Band minimum with anisotropic spin–orbit coupling, in a hexagonal lattice with plane group p3

A spin-½ particle in the infinite plane has H = p² + 1.5 p₁σy − 0.75 p₂σx + V, where p₁ and p₂ are the components of −i∇ along ∇x and across it (on the side of ∇y), and

V = 0.2 C₁ + 0.2 C₂ + 0.1 C₃
C₁ = cos x + cos y + cos(x − y)
C₂ = sin x − sin y − sin(x − y)
C₃ = cos(3x − y) + cos(2x − 3y) + cos(x + 2y)

The coordinates are the phases bᵢ·r of the cell's reciprocal basis, so ∇² = ∂x² + ∂x∂y + ∂y², with energies in units of ħ²b₁²/2m. Reciprocal vectors G = (h, j) have integer entries, and |G|² = h² + hj + j². Bound its least energy E₁ over all Bloch vectors. Γ is the point k = 0.

Bounds are rounded outwards (lower ones down, upper ones up), and squared distances are rounded up. Percentages come from the printed numbers.

Term by term V ≥ −(0.2×3 + 0.2×3 + 0.1×3) = −1.5, and subdividing the cell proves V ≥ v = −0.97. First bound E₀, the least energy of p² + V, whose eigenfunction is positive and so fully symmetric.

function | t = p² | mean square
f₁ = 1 | 0 | 1
f₂ = cos x + cos y + cos(x − y) | 1 | 3/2
f₃ = sin x − sin y − sin(x − y) | 1 | 3/2
f₄ = cos(2x − y) + cos(x − 2y) + cos(x + y) | 3 | 3/2
f₅ = cos 2x + cos 2y + cos(2x − 2y) | 4 | 3/2
f₆ = sin 2x − sin 2y − sin(2x − 2y) | 4 | 3/2
f₇ = cos(3x − y) + cos(2x − 3y) + cos(x + 2y) | 7 | 3/2
f₈ = cos(3x − 2y) + cos(2x + y) + cos(x − 3y) | 7 | 3/2
f₉ = cos 3x + cos 3y + cos(3x − 3y) | 9 | 3/2
f₁₀ = cos(4x − 2y) + cos(2x − 4y) + cos(2x + 2y) | 12 | 3/2
f₁₁ = cos(4x − y) + cos(3x − 4y) + cos(x + 3y) | 13 | 3/2

C₁f₁ = f₂
C₂f₁ = f₃
C₃f₁ = f₇
Vf₁ = 0.2 f₂ + 0.2 f₃ + 0.1 f₇
C₁f₂ = (3/2) f₁ + f₂ + f₄ + (1/2) f₅
C₂f₂ = −f₃ + (1/2) f₆
C₃f₂ = (1/2) f₄ + (1/2) f₅ + (1/2) f₈ + (1/2) f₉ + (1/2) f₁₀ + (1/2) f₁₁
Vf₂ = 0.3 f₁ + 0.2 f₂ − 0.2 f₃ + 0.25 f₄ + 0.15 f₅ + 0.1 f₆ + 0.05 f₈ + 0.05 f₉ + 0.05 f₁₀ + 0.05 f₁₁

Orthogonal to f₁ and f₂, p² + V ≥ t + v ≥ 1 − 0.97 = 0.03. So E = −0.3 is a lower bound if the Schur complement of p² + V − E on f₁ and f₂ is nonnegative. Each other function lowers that by at most the product of its couplings over t + v − E, which leaves [[a, b], [b, c]], with
a = 0.3 − 0.06/0.33 − 0.015/6.33 ≥ 0.1158
c = 2.25 − 0.06/0.33 − 0.09375/2.33 − 0.04875/3.33 − 0.00375/6.33 − 0.00375/8.33 − 0.00375/11.33 − 0.00375/12.33 ≥ 2.0116
|b| = |0.3 + 0.06/0.33| ≤ 0.4819
As a > 0 and ac ≥ b², E₀ ≥ −0.3. From above, f₁ + u f₂ has energy (0.6 u + 1.8 u²)/(1 + 1.5 u²), and u = −0.16 gives E₀ ≤ −0.048. More functions give −0.1407 ≤ E₀ ≤ −0.1406.

Without V the least energy is min [p² − 1.5 |p|] = −0.5625, so E₁ ≥ −1.533. Multiplying the minimizing spinor plane wave by that eigenfunction gives E₁ ≤ E₀ − 0.5625 ≤ −0.703. Completing squares, H = (p₁ + 0.75σy)² + (p₂ − 0.375σx)² − 0.703125 + V. A gauge field, even a matrix one, can't bring the kinetic energy below that of the spinor's modulus, so this diamagnetic inequality gives E₁ ≥ E₀ − 0.703125 ≥ −0.844. Or give a share s of p² to the spin terms and the rest to V, and add the two parts' least energies. These rows include the best of s = 0.1, 0.2, …, 0.9:

s | spin part ≥ | lattice part ≥ | E₁ ≥
0.6 | −0.938 | −0.323 | −1.261
0.8 | −0.704 | −0.473 | −1.177

The equal energies at ±k (time reversal) leave 1/2 of the zone, a quadrilateral with corners (2/3, −1/3), (1/3, 1/3), (1/3, −2/3) and (−1/3, 2/3). Keep 146 spinor waves, and use H ≥ p² − 1.5 |p| − 0.97 on the rest, with |p| ≥ |G| − max |k|, in a Schur complement at energy 0.4, to get a lower matrix. Cut the domain into cells, and let μ be the lower matrix's least eigenvalue at k, which is at most the lowest band there. For any point c, μ − |k − c|² is concave in k, so its least value at the corners bounds the whole cell. With rounded entries, eight triangles give E₁ ≥ −0.770:

corners | μ there | c | squared distance to c | least difference
(1/6, 1/6), (−1/6, 1/3), (−1/3, 2/3) | −0.715, −0.671, −0.681 | (−0.05, 0.38) | 0.047, 0.022, 0.082 | −0.763
(1/6, 1/6), (0, 0), (−1/6, 1/3) | −0.715, −0.687, −0.671 | (0.09, 0.13) | 0.011, 0.037, 0.056 | −0.727
(1/6, 1/6), (1/3, 1/3), (−1/3, 2/3) | −0.715, −0.681, −0.681 | (0, 0.43) | 0.054, 0.089, 0.089 | −0.770
(1/3, −1/6), (0, 0), (1/6, 1/6) | −0.715, −0.687, −0.715 | (0.22, 0) | 0.022, 0.049, 0.022 | −0.737
(1/2, −1/2), (1/3, −2/3), (0, 0) | −0.664, −0.681, −0.687 | (0.16, −0.33) | 0.087, 0.086, 0.082 | −0.769
(2/3, −1/3), (1/3, −1/6), (1/6, 1/6) | −0.681, −0.715, −0.715 | (0.38, −0.05) | 0.082, 0.022, 0.047 | −0.763
(2/3, −1/3), (1/3, 1/3), (1/6, 1/6) | −0.681, −0.681, −0.715 | (0.43, 0) | 0.089, 0.089, 0.054 | −0.770
(2/3, −1/3), (1/2, −1/2), (0, 0) | −0.681, −0.664, −0.687 | (0.33, −0.16) | 0.086, 0.087, 0.082 | −0.769

Ritz's value at (1/4, 0), found by the bisection below, gives E₁ ≤ −0.723121. The slack is the distance to the best upper bound, as a share of E₀ − E₁ ≈ 0.583. Now bisect the worst cell repeatedly, each half keeping its parent's bound if that is better. Here the corner values and distances aren't rounded.

method | E₁ ≥ | slack | time
diamagnetic | −0.844 | 21% | –
sharing, s = 0.8 | −1.177 | 78% | –
two triangles | −1.014 | 50% | 37 ms
eight triangles | −0.769 | 7.9% | 0.2 s
30 triangles | −0.7251 | 0.34% | 1.0 s
120 triangles | −0.723133 | 0.0021% | 3.3 s

So −0.723133 ≤ E₁ ≤ −0.723121. At Γ the band is at least −0.687, so the minimum isn't there. The spin terms gain between 1.03 and 1.04 times what they do without V. At other couplings:

spin–orbit terms times | E₀ − E₁ | without V | a near-best k
0.5 | [0.149, 0.150] | 0.141 | (0.38, 0)
1 | [0.582, 0.583] | 0.563 | (0.25, 0)
1.5 | [1.288, 1.289] | 1.266 | (0.13, 0)